The 5dδ level of FO¹⁶⁺ at R = 3 bohr

An electron in ℝ³ has H = −½Δ − 9/r_A − 8/r_B in atomic units, with A and B fixed 3 apart. In ξ = (r_A+r_B)/3 and η = (r_B−r_A)/3, 5dδ has axial angular momentum m = 2, 2 nodes in ξ and no node in η. We enclose the 5dδ eigenvalue E.

Bounds are rounded outwards (lower ones down, upper ones up). Gaps and percentages come from the printed numbers, unless stated otherwise.

At R = 0 the level is the 5d state of charge 17, at −289/50. At large R, 5dδ becomes A's n = 5 parabolic state with n₁ = 2, n₂ = 0, at −81/50.

With E = −(2/9)p², 2r_Ar_B(H−E) splits into
X = −∂(ξ²−1)∂ + 4/(ξ²−1) + p²(ξ²−1) − 51ξ on ξ > 1 and Y = −∂(1−η²)∂ + 4/(1−η²) + p²(1−η²) − 3η on |η| < 1.
Let α be X's third eigenvalue, and β Y's lowest. Both grow with p, and they cancel at the p of 5dδ. So any p and λ with α ≥ λ ≥ −β prove E ≥ −(2/9)p², and the reverse inequalities prove the reverse.

For a lower bound take p = 3.9 and λ = −17.7, and put ν = 51/2p = 85/13 and x = 7.8(ξ−1). Expand in Laguerre functions, f = x e^(−x/2) Σ cₖLₖ⁽²⁾(x), whose squared norms go as the binomials C(k+2,2). X is the diagonal 15.6(k+3/2) − ν(ν−1) − 51, plus D†D with D = x d/dx + x/2 − 72/13, minus 15.6/(x+15.6). D†D is a sum of squares that link neighbouring k. The last term is −1 plus more squares, since f²x/(x+15.6) is the minimum of (f−d)² + xd²/15.6 over a second series d with coefficients dₖ. Dropping the squares that reach k ≥ 5 can only lower X + 17.7. It leaves a diagonal tail ≥ 30.8 and this form, exact in the proof and rounded here:
−47.11c₀² − 94.54c₁² − 95.48c₂² − 3.130c₃² + 229.3c₄² + (4.538c₀ + 3c₁)² + 3(3.538c₁ + 4c₂)² + 6(2.538c₂ + 5c₃)² + 10(1.538c₃ + 6c₄)² + (c₀ − d₀)² + 3(c₁ − d₁)² + 6(c₂ − d₂)² + 10(c₃ − d₃)² + 15(c₄ − d₄)² + 0.1923(d₀ − d₁)² + 0.7692(d₁ − d₂)² + 1.923(d₂ − d₃)² + 3.846(d₃ − d₄)².
Gaussian elimination, here and below on the exact form, gives the pivots 1.19 (d₀), −26.4 (c₀), 3.93 (d₁), −40.4 (c₁), 8.55 (d₂), 36.7 (c₂), 15.3 (d₃), 19.4 (c₃), 17.7 (d₄), 163 (c₄). Each negative one counts an eigenvalue under λ, and with 2 negative pivots, α ≥ −17.7.

On series Σ (2l+1)uₗPₗ⁽²⁾(η) of associated Legendre functions, Y − 17.7 has the form Σ C(l+2,4)[(2l+1)(l²+l−20.7)uₗ² + 3(l+3)(uₗ−uₗ₊₁)² + 15.21(l+3)(l+4)(uₗ−uₗ₊₂)²/(2l+3)]. Dropping the squares that reach l ≥ 8 leaves a tail ≥ 51.3 and this symmetric 6×6 band matrix:
l | diagonal | to l+1 | to l+2 | pivot
2 | 6.686 | −15 | −65.19 | 6.69
3 | 155.4 | −90 | −354.9 | 122
4 | 1537 | −315 | −1161 | 443
5 | 8039 | −840 | −2948 | 4731
6 | 23274 | −1890 | – | 17685
7 | 71555 | – | – | 68789
With no negative pivot, β ≥ 17.7 and E ≥ −(2/9)(3.9)² ≥ −3.380.

For an upper bound keep every square, but set the coefficients with k ≥ 5 or l ≥ 8 to zero, which can only raise α and β. At p = 3.88, λ = −18 and ν = 1275/194, X + 18 gives
−47.34c₀² − 95.46c₁² − 97.81c₂² − 7.812c₃² + 221.1c₄² + (4.572c₀ + 3c₁)² + 3(3.572c₁ + 4c₂)² + 6(2.572c₂ + 5c₃)² + 10(1.572c₃ + 6c₄)² + 15(0.5722c₄)² + (c₀ − d₀)² + 3(c₁ − d₁)² + 6(c₂ − d₂)² + 10(c₃ − d₃)² + 15(c₄ − d₄)² + 0.1933(d₀ − d₁)² + 0.7732(d₁ − d₂)² + 1.933(d₂ − d₃)² + 3.866(d₃ − d₄)² + 6.765d₄²,
with pivots 1.19 (d₀), −26.3 (c₀), 3.94 (d₁), −40.4 (c₁), 8.56 (d₂), 36.2 (c₂), 15.3 (d₃), 9.28 (c₃), 24.3 (d₄), −358 (c₄), so α < −18. Y − 18 gives Σ C(l+2,4)[(2l+1)(l²+l−21)uₗ² + 3(l+3)(uₗ−uₗ₊₁)² + 15.0544(l+3)(l+4)(uₗ−uₗ₊₂)²/(2l+3)], which is about −4.6 at (u₂, u₃, u₄, u₅, u₆, u₇) = (13, 2, 1, 0, 0, 0). So β < 18 and E < −3.345.

Keeping N Laguerre and L Legendre terms, and tuning p, gives these bounds on E. The spreads are the distances between the two bounds on α, and on β, at the true p.
N | L | α spread | β spread | lower | upper | gap/(−E) | time
0 | 0 | – | – | −5.55 | none | – | 6 ms
4 | 2 | 0.5 | 13 | −4.30 | −3.30 | 30% | 7 ms
4 | 4 | 0.5 | 1 | −3.47 | −3.34 | 3.9% | 7 ms
5 | 6 | 0.002 | 0.008 | −3.36700 | −3.36640 | 0.018% | 8 ms
6 | 8 | 4×10⁻⁶ | 2×10⁻⁵ | −3.3664787 | −3.3664771 | 4.8×10⁻⁵% | 7 ms
8 | 10 | 9×10⁻¹⁰ | 3×10⁻⁸ | −3.3664772518 | −3.3664772498 | 5.9×10⁻⁸% | 10 ms
The first row, with no squares, solves 14p + 25.5/p − 650.25/p² = 49. With long cuts but one whole group of squares omitted, the bound is −4.29 without p²(1−η²) (27% too low), −4.15 without D†D (23% too low), −3.51 without 3(1−η) (4.3% too low) and −3.382 without the differences of the dₖ (0.46% too low).

Uncertified, the eigenfunctions of X and Y for 5dδ have ⟨ξ⟩ = 1.919, ⟨ξ²⟩ = 4.281, ⟨η⟩ = 0.348 and ⟨η²⟩ = 0.278. So ⟨1/r_A⟩ = (2/3)(1.919 + 0.348)/(4.281 − 0.278) = 0.378, ⟨1/r_B⟩ = (2/3)(1.919 − 0.348)/(4.281 − 0.278) = 0.262. Their unrounded values give ⟨−½Δ⟩ = 2.13 and, by the virial theorem, dE/dR = 0.41.

Changing the number of η nodes from 0, cuts that reach a gap of 0.01% before rounding give:
level | ξ, η nodes | p | N | L | E
5dδ | 2, 0 | 3.9 | 5 | 7 | [−3.3666, −3.3664]
6fδ | 2, 1 | 3.8 | 6 | 6 | [−3.1398, −3.1394]
7gδ | 2, 2 | 3.5 | 6 | 7 | [−2.7705, −2.7703]
8hδ | 2, 3 | 3.2 | 6 | 8 | [−2.3424, −2.3422]
9iδ | 2, 4 | 2.9 | 7 | 9 | [−1.9111, −1.9110]